Gap of an XYZ ferromagnet at its factorizing field on the cubic lattice

Spins ½ sit on the cubic lattice (each site has 6 neighbours). H sums a term h over the bonds: P + (2/3)Q, where P projects on 2|↑↑⟩ − 3|↓↓⟩ and Q on the singlet. Bound the least nonzero level Δ in the limit of large tori.

All bounds are rounded outwards (lower ones down, upper ones up). The percentage width comes from the printed bounds.

In Pauli matrices, h = 5/12 − (31/78)XX′ + (5/78)YY′ + (1/12)ZZ′ − (5/52)(Z + Z′). The two uniform products of |↑⟩ ± (√6/3)|↓⟩ have zero energy, and overlap by 1/5 per site.

Upper bounds. Call one ground state's spin 0 and the orthogonal spin 1. Then h gives 01 the energy 31/39 and 11 the energy 1/13, with amplitude 5/39 for 01 ↔ 10 and −√6/13 for 01 ↔ 11. Waves of a few flips become orthogonal to both ground states on large tori. One flip spread evenly over all sites costs 6 × 12/13 = 72/13. The normalized uniform waves of one flip and two on bonds have the matrix [[72/13,−6√2/13], [−6√2/13,313/39]], whose lowest level gives Δ ≤ 5.38. The best one-flip Bloch wave found gives Δ ≤ 4.00001. Allowing up to 4 moves away from one flip gains nothing in the first 6 digits.

Lower bounds come from H² ≥ γH. In H², products of disjoint bonds are ≥ 0, and adjacent ones obey {h,h′} ≥ −c(h + h′), with c set by the worse parity sector of three spins:
on ↓↑↑, ↑↓↑, ↑↑↓, ↓↓↓: h + h′ = [[25,−13,0,−18], [−13,26,−13,0], [0,−13,25,−18], [−18,0,−18,54]]/39, {h,h′} = [[312,−325,493,−720], [−325,338,−325,468], [493,−325,312,−720], [−720,468,−720,1458]]/1521, c = 181/975
Also (2/3)h ≤ h² ≤ h. So each bond is left with γ = 2/3 − 10 × 181/975 ≈ −1.2, which proves nothing.

Knabe's argument squares the star of bonds at each site, which counts each adjacent pair once and each h² twice. The star of 6 has gap ≥ 0.761. Then each bond is left with γ = 0.761 + 0.761 − 1, and Δ ≥ 0.522.
The squares of bonds have gap ≥ 1.28 (a root of 507x³ − 3549x² + 7624x − 5008). Square each instead, correct the count of h², and pay c for the adjacent pairs left over. Then each bond is left with γ = 4 × 1.28 − 3 − 2 × 181/975, and Δ ≥ 341/195.

A semidefinite program instead splits H² − γH, sharing out its nearby products and each P and Q among clusters so that every cluster's operator is ≥ 0:
clusters added | shapes so far | unknown weights | Δ ≥ | seconds
three connected sites | 2 | 4 | fails (≈ −1.0) | 0.02
a site with its neighbours and all their mutual bonds | 3 | 8 | 0.710 | 0.1
loops of 4 sites | 4 | 12 | 2.47 | 0.1
all connected sets of 4 | 10 | 48 | 2.47 | 0.2
all connected sets of 5 | 33 | 297 | 2.85 | 1
two loops with a common bond, up to 7 sites | 35 | 325 | 3.99991 | 0.8
Without the products of disjoint bonds, the last row would give 0.710.

So 3.99991 ≤ Δ ≤ 4.00001, a width of 0.0025% of the upper bound.